Freezing one spin at a time: a lower bound for a 12-site piece of the triangular lattice in the Hubbard model

The sites, with one orbital each, lie on a triangular grid:

   1
 2   3   4   5   6
   7       8       9
        10  11
          12

The 16 nearest-neighbour bonds are 1–2–3–4–5–6, 10–11–12, 1–3, 2–7, 3–7, 4–8, 5–8, 6–9, 8–10, 8–11 and 10–12. The Hamiltonian is H = −t Σ hᵢⱼ + U Σ nᵢ↑nᵢ↓, where hᵢⱼ = Σσ (c†ᵢσ cⱼσ + h.c.) hops along a bond. Here t = −1 and U = 6, so energies are in units of |t|.

We bound E₀, the lowest energy of this finite lattice model with 14 electrons, from below using only 12×12 matrices.

Bounds are rounded outwards (lower ones down, upper ones up), unless marked “about”. Gaps and percentages come from the printed numbers.

The one-electron levels are −2, −1.886, −1.457, −1.171, −1, −0.430, −0.338, 0, 0.943, 1.749, 2.595 and 2.994, so 14 free electrons close a shell below a gap of 0.338. Minimizing the one-body part and the interaction separately gives about −4.56. From above, the best determinant found, which breaks spin symmetry with |n↑ − n↓| up to 0.94, gives 4.380 and a Lanczos vector of spin 0 over 627,264 determinants gives E₀ ≤ 2.384, a correlation energy of 1.996.

Every multiplet has a state with seven electrons of each spin. Write H = H↑ + H↓, where H↑ has the up spins' one-body terms and half of the interaction. The down electrons don't move in H↑ (a Falicov–Kimball model), so its minimum is found by freezing them on seven sites, raising those by 3, and filling the lowest seven levels. H↓ has the same minimum. There are 792 patterns, in 428 symmetry classes, and all were bounded in interval arithmetic in 0.02 s. These are the lowest eight and the highest two. A bond is cut if just one of its ends holds a frozen electron.

frozen on | equivalent patterns | bonds cut | moving electrons there | energy ≥
{2, 3, 4, 6, 8, 10, 12} | 2 | 11 | 2.45 | 0.6372
{1, 3, 4, 6, 7, 8, 10} | 2 | 10 | 2.49 | 0.6514
{1, 3, 4, 5, 6, 7, 10} | 2 | 9 | 2.51 | 0.6615
{2, 3, 4, 5, 6, 9, 10} | 2 | 9 | 2.49 | 0.6783
{1, 2, 4, 6, 7, 8, 10} | 2 | 11 | 2.52 | 0.7190
{1, 3, 4, 6, 7, 10, 11} | 1 | 11 | 2.53 | 0.7298
{3, 5, 6, 8, 9, 10, 12} | 2 | 9 | 2.47 | 0.7312
{1, 2, 4, 5, 6, 7, 10} | 2 | 10 | 2.54 | 0.7319
{1, 2, 3, 9, 10, 11, 12} | 2 | 6 | 2.72 | 2.1652
{1, 2, 3, 7, 10, 11, 12} | 1 | 3 | 2.60 | 2.2926

With {2, 3, 4, 6, 8, 10, 12} frozen, the filled levels are −0.914, −0.835, −0.564, −0.152, 0, 1.275 and 1.827, and the next is 2.591. Before rounding, the filled levels add up to the table's first energy, so E₀ ≥ 2×0.6372 = 1.2744. That closes 84% of the distance from −4.56 to the upper bound and leaves 56% of the correlation energy.

Nothing yet makes the frozen and the moving electrons share one density, as the two spins do at Sᶻ = 0 in any multiplet. Adding Σ wᵢ(nᵢ↑ − nᵢ↓) to H↑ and subtracting it from H↓ leaves H unchanged, and keeps the halves mirror images. A moving electron now pays wᵢ and a frozen one −wᵢ. The table gives mean densities per spin and site for the pattern above, each rounded on its own, and tuned values of w, with w₁ = 0.

equivalent sites | frozen | moving | trial state | w
1, 7 | 0 | 0.93 | 0.56 | 0
2 | 1 | 0.37 | 0.62 | −0.04
3 | 1 | 0.48 | 0.64 | −0.08
4 | 1 | 0.33 | 0.58 | −0.06
5 | 0 | 0.87 | 0.59 | −0.06
6 | 1 | 0.13 | 0.52 | −0.09
8 | 1 | 0.35 | 0.61 | −0.06
9 | 0 | 0.93 | 0.51 | 0.01
10, 11 | 1/2 | 0.71 | 0.63 | 0.01
12 | 1 | 0.26 | 0.55 | 0.04

lowest patterns now | bonds cut | filled levels' sum ≥ | Σw over the pattern | energy ≥
{1, 3, 4, 6, 7, 10, 11} | 11 | 0.5757 | −0.21 | 0.7857
{1, 3, 4, 5, 6, 7, 10} | 9 | 0.5060 | −0.28 | 0.7860
{1, 4, 5, 6, 7, 10, 11} | 12 | 0.5967 | −0.19 | 0.7867
{1, 3, 5, 7, 9, 10, 11} | 12 | 0.6767 | −0.11 | 0.7867
{1, 3, 5, 7, 8, 9, 10} | 11 | 0.6071 | −0.18 | 0.7871
{1, 3, 4, 7, 8, 9, 10} | 9 | 0.6085 | −0.18 | 0.7885

So E₀ ≥ 2×0.7857 = 1.5714, and the gap shrinks by 27%, to 41% of the correlation energy. For other U and electron numbers N the same steps give:

U | N | a lowest pattern at w = 0 | bonds cut | E₀ ≥ | with tuned w | E₀ ≤ (determinant)
−4 | 14 | {2, 3, 5, 8, 9, 10, 12} | 12 | −37.487 | −37.087 | −34.975
0.5 | 14 | {1, 4, 5, 6, 7, 8, 9} | 7 | −14.787 | −14.481 | −14.418
2 | 14 | {1, 3, 4, 5, 6, 7, 10} | 9 | −9.776 | −9.464 | −8.428
4 | 14 | {1, 3, 4, 5, 6, 7, 10} | 9 | −3.924 | −3.632 | −1.476
8 | 14 | {2, 3, 4, 6, 8, 10, 12} | 11 | 6.037 | 6.394 | 9.479
16 | 14 | {2, 3, 4, 5, 6, 8, 10} | 8 | 23.550 | 23.985 | 27.140
6 | 8 | {1, 2, 7, 9} | 4 | −11.244 | −10.470 | −8.506
6 | 10 | {1, 4, 6, 9, 12} | 8 | −10.761 | −9.929 | −6.936
6 | 12 | {1, 4, 6, 7, 8, 12} | 13 | −7.357 | −6.787 | −4.207
6 | 16 | {2, 3, 4, 5, 6, 8, 10, 11} | 7 | 10.801 | 11.675 | 14.481
6 | 18 | {1, 2, 3, 4, 5, 8, 10, 11, 12} | 3 | 22.321 | 23.573 | 25.586
6 | 20 | {1, 2, 3, 4, 5, 7, 8, 10, 11, 12} | 1 | 36.863 | 37.947 | 39.200